Young-diagram inequalities for the SU(4) triangular tube

For each n ∈ ℤ, the sites aₙ, bₙ and cₙ have four states (colours), P swaps two sites, and

H = Σₙ [2 [P(aₙ, aₙ₊₁) + P(bₙ, bₙ₊₁) + P(cₙ, cₙ₊₁)] + 3 [P(aₙ, bₙ) + P(bₙ, cₙ) + P(aₙ, cₙ)]].

Bound the ground-state energy per cell, e, in exact rationals.

Bounds are rounded outwards (lower ones down, upper ones up), but values after ≈ are rounded to the nearest. The gap and percentages come from the printed bounds.

Averaged over n, let x = ⟨P(aₙ, aₙ₊₁) + P(bₙ, bₙ₊₁) + P(cₙ, cₙ₊₁)⟩/3 and y = ⟨P(aₙ, bₙ) + P(aₙ, cₙ) + P(bₙ, cₙ)⟩/3, so that e = 6x + 9y. A block here is two groups of sites, with one coupling inside each and one between them. The sum P(A) of all swaps in a group equals Σ(column − row) over the boxes of its Young diagram, which has at most four rows and is written by row lengths. The swaps across are P(A; B) = P(A ∪ B) − P(A) − P(B), and α⊗β → γ gives the diagrams of A, B and A ∪ B. A block's lowest level, averaged over its images under the lattice's symmetries, is a linear inequality on the means, and a linear program combines these.

Single bonds give x ≥ −1 and y ≥ −1, so e ≥ −6 − 9 = −15. Such blocks of three or four gain nothing without uncoupled pairs.

Blocks of five sites:
- P(a₁, b₂, c₂, a₃; a₂) is least for [211]⊗[1] → [2111], at −5 + 2 = −3, so x + y ≥ −3/2 (the last optimum had −2).
Then e = 6(x + y) + 3y ≥ −9 − 3 = −12. An optimal point is x = −1/2, y = −1. Such blocks of six gain nothing without uncoupled pairs.

Bring in the uncoupled p = ⟨P(aₙ, bₙ₊₁) + P(aₙ, cₙ₊₁) + P(bₙ, aₙ₊₁) + P(bₙ, cₙ₊₁) + P(cₙ, aₙ₊₁) + P(cₙ, bₙ₊₁)⟩/6, which must cancel in the end:
- 2P(b₁, a₂; a₁) − P(b₁, a₂) is least for [11]⊗[1] → [111], at 2(−3 + 1) − (−1) = −3, tied with [2]⊗[1] → [21], so 2x + 2y − p ≥ −3.
- 3P(b₁, c₁, a₂; a₁) − P(b₁, c₁, a₂) is least for [111]⊗[1] → [1111], at 3(−6 + 3) − (−3) = −6, tied with [21]⊗[1] → [211] and [3]⊗[1] → [31], so 3x + 5y − 2p ≥ −6.
- P(a₁, b₁, c₁, a₂, b₂, c₂) is least in [2211], at −1 − 2 − 3 + 1 = −5, so x + 2y + 2p ≥ −5/3.
Then e = (12/11)(2x + 2y − p) + (9/11)(3x + 5y − 2p) + (15/11)(x + 2y + 2p) ≥ −36/11 − 54/11 − 25/11 = −115/11 ≈ −10.4545. An optimal point is x = −23/33, y = −23/33, p = 7/33.

All two-group blocks of up to six among seven consecutive sites (ordered a₁, b₁, c₁, a₂, …), with 5 unknowns, give e ≥ −2507/243 ≈ −10.3169 from 5 inequalities, a separate certificate that is not printed. The uncoupled p was picked with hindsight, by trying subsets of the means in this program's certificate.

From above, take products of antisymmetrized blocks. A swap is −1 inside one, and between blocks its mean is the chance of equal colours. Periods of 1, 2, 3 and 4 cells were searched.
- Single sites, repeated every two cells: give colour 1 to a₁, b₂, colour 2 to b₁, a₂, colour 3 to c₁ and colour 4 to c₂. Then x = 0 and y = 0, so e ≤ 0.
- Pairs, repeated every two cells: antisymmetrize b₁c₁ in colours {1, 2} and b₂c₂ in colours {3, 4}; give colour 1 to a₂ and colour 3 to a₁. Then x = 0 and y = (4×0 − 2×1)/6 = −1/3, so e ≤ −3.
- Up to four sites, repeated every two cells: antisymmetrize a₁b₁c₁ in colours {1, 2, 3} and a₂b₂c₂ in colours {1, 2, 4}. Then x = 2/9 and y = −1, so e ≤ −23/3 ≈ −7.6667.

Numerically, weighted clusters of 8 sites certify e ≥ −9.796 (0.6 s for the best cluster tried), and a matrix-product state of bond dimension 32 certifies e ≤ −8.688 (16 s). The gap between the rational bounds −2507/243 (from all two-group blocks) and −23/3 is 2.65, about 21% of the best upper bound's depth below the infinite-temperature energy of 3.75.

The matrix-product state has x = −0.061, y = −0.925 and p = 0.227 (uncertified).

With coupling J on the y bonds, e = 6x + 3Jy. Leaving out the uncoupled pairs, the inequalities above give:

J | optimal x, y | e ≥
0 to 2 | −1, −1/2 | −6 − (3/2)J
2 to 8 | −1/2, −1 | −3 − 3J